Casimir inequalities for a spin-(1, ½, 1) Heisenberg strip with three sites and two octagons per cell

Each cell n ∈ ℤ has spins aₙ, bₙ and cₙ of lengths 1, ½ and 1 (ħ = 1), and

H = Σₙ [2 (aₙ·bₙ + bₙ·cₙ₊₁ + cₙ·aₙ₊₂) + 3 aₙ·cₙ].

Bound the ground-state energy per cell, e, in exact rationals by adding angular momenta.

Bounds and percentage ranges are rounded outwards (lower ends down, upper ends up), but a fraction's decimal after ≈ is rounded to the nearest. The gap and percentages come from the printed bounds.

Averaged over n, let x = ⟨aₙ·bₙ + bₙ·cₙ₊₁⟩/2, y = ⟨aₙ·cₙ⟩ and z = ⟨cₙ·aₙ₊₂⟩, so that e = 4x + 3y + 2z. A block here is two groups of spins, with one coupling inside each and one between them. The pairs in a group of total length A add up to [A(A + 1) − Σs(s + 1)]/2, and groups of lengths A ≥ B have a scalar product in [−B(A + 1), AB]. A block's lowest level, averaged over its images under the lattice's symmetries, is a linear inequality on the means, and a linear program combines these.

Single bonds give x ≥ −1, y ≥ −2 and z ≥ −2, so e ≥ −4 − 6 − 4 = −14.

Blocks of three spins:
- b₁·(a₁ + c₂) ≥ −½×(2 + 1), so x ≥ −3/4 (the last optimum had −1).
- a₁·(b₁ + c₁) ≥ −1×(3/2 + 1), so x + y ≥ −5/2 (was −3).
- c₁·(a₁ + a₃) ≥ −1×(2 + 1), so y + z ≥ −3 (was −4).
Then e = 3x + (x + y) + 2(y + z) ≥ −9/4 − 5/2 − 6 = −43/4 = −10.75. An optimal point is x = −3/4, y = −7/4, z = −5/4.

Blocks of four spins:
- a₃·(c₁ + b₃ + c₃) ≥ −1×(5/2 + 1), so x + y + z ≥ −7/2 (was −15/4).
Then e = x + (x + y) + 2(x + y + z) ≥ −3/4 − 5/2 − 7 = −41/4 = −10.25. An optimal point is x = −3/4, y = −7/4, z = −1. Such blocks of five or six gain nothing in x, y and z alone.

All two-group blocks of up to six among nine consecutive spins (ordered a₁, b₁, c₁, a₂, …), with 17 unknowns, stay at −41/4.

From above, take products of blocks in which two groups at full length are coupled to their least total spin. The projection theorem gives the moments, and a bond between blocks has their product. Periods of 1, 2 and 3 cells were searched.
- Single spins, repeated every two cells: point a₁, b₂, c₂ up and b₁, c₁, a₂ down. Then x = −1/2, y = −1 and z = −1, so e ≤ −7.
- Pairs: nothing lower was found.
- Up to five spins, repeated every two cells: couple b₁ + c₁ (spin 3/2) with a₁ to total spin ½, pointing up, so that ⟨a₁·b₁⟩ = −5/6, ⟨a₁·c₁⟩ = −5/3, ⟨bᶻ₁⟩ = 5/18, ⟨cᶻ₁⟩ = 5/9 and ⟨aᶻ₁⟩ = −1/3; likewise b₂ + c₂ with a₂, pointing down. Then x = (−2×5/6 − 2×25/162)/4 = −40/81, y = −5/3 and z = −5/27, so e ≤ −595/81 ≈ −7.3457.

Numerically, weighted clusters of 9 spins certify e ≥ −9.735 (0.1 s for the best cluster tried), and a matrix-product state of bond dimension 32 certifies e ≤ −9.088 (3 s). The gap between the rational bounds −41/4 and −595/81 is 2.90, about 32% of |e| ≈ 9.088. By the numerical bounds, the rational lower bound's own error is 17 to 41% of that gap.

The matrix-product state has x = −0.637, y = −1.450 and z = −1.095 (uncertified). Its excess over −41/4, which includes its own error, is the sum of each inequality's slack times its multiplier:

inequality | slack | multiplier | product
x ≥ −3/4 | 0.113 | 1 | 0.113
x + y ≥ −5/2 | 0.413 | 1 | 0.413
x + y + z ≥ −7/2 | 0.318 | 2 | 0.636

These products, from the rounded means, add up to 1.162.

With coupling J on the x and z bonds, e = 2Jx + 3y + Jz. Other blocks then matter too:
- a₃·(c₁ + b₃) ≥ −1×(3/2 + 1), so x + z ≥ −5/2.

J | optimal x, y, z | e ≥
0 to 3/2 | −1/2, −2, −1 | −6 − 2J
3/2 to 3 | −3/4, −7/4, −1 | −21/4 − (5/2)J
3 to 12 | −3/4, −1, −7/4 | −3 − (13/4)J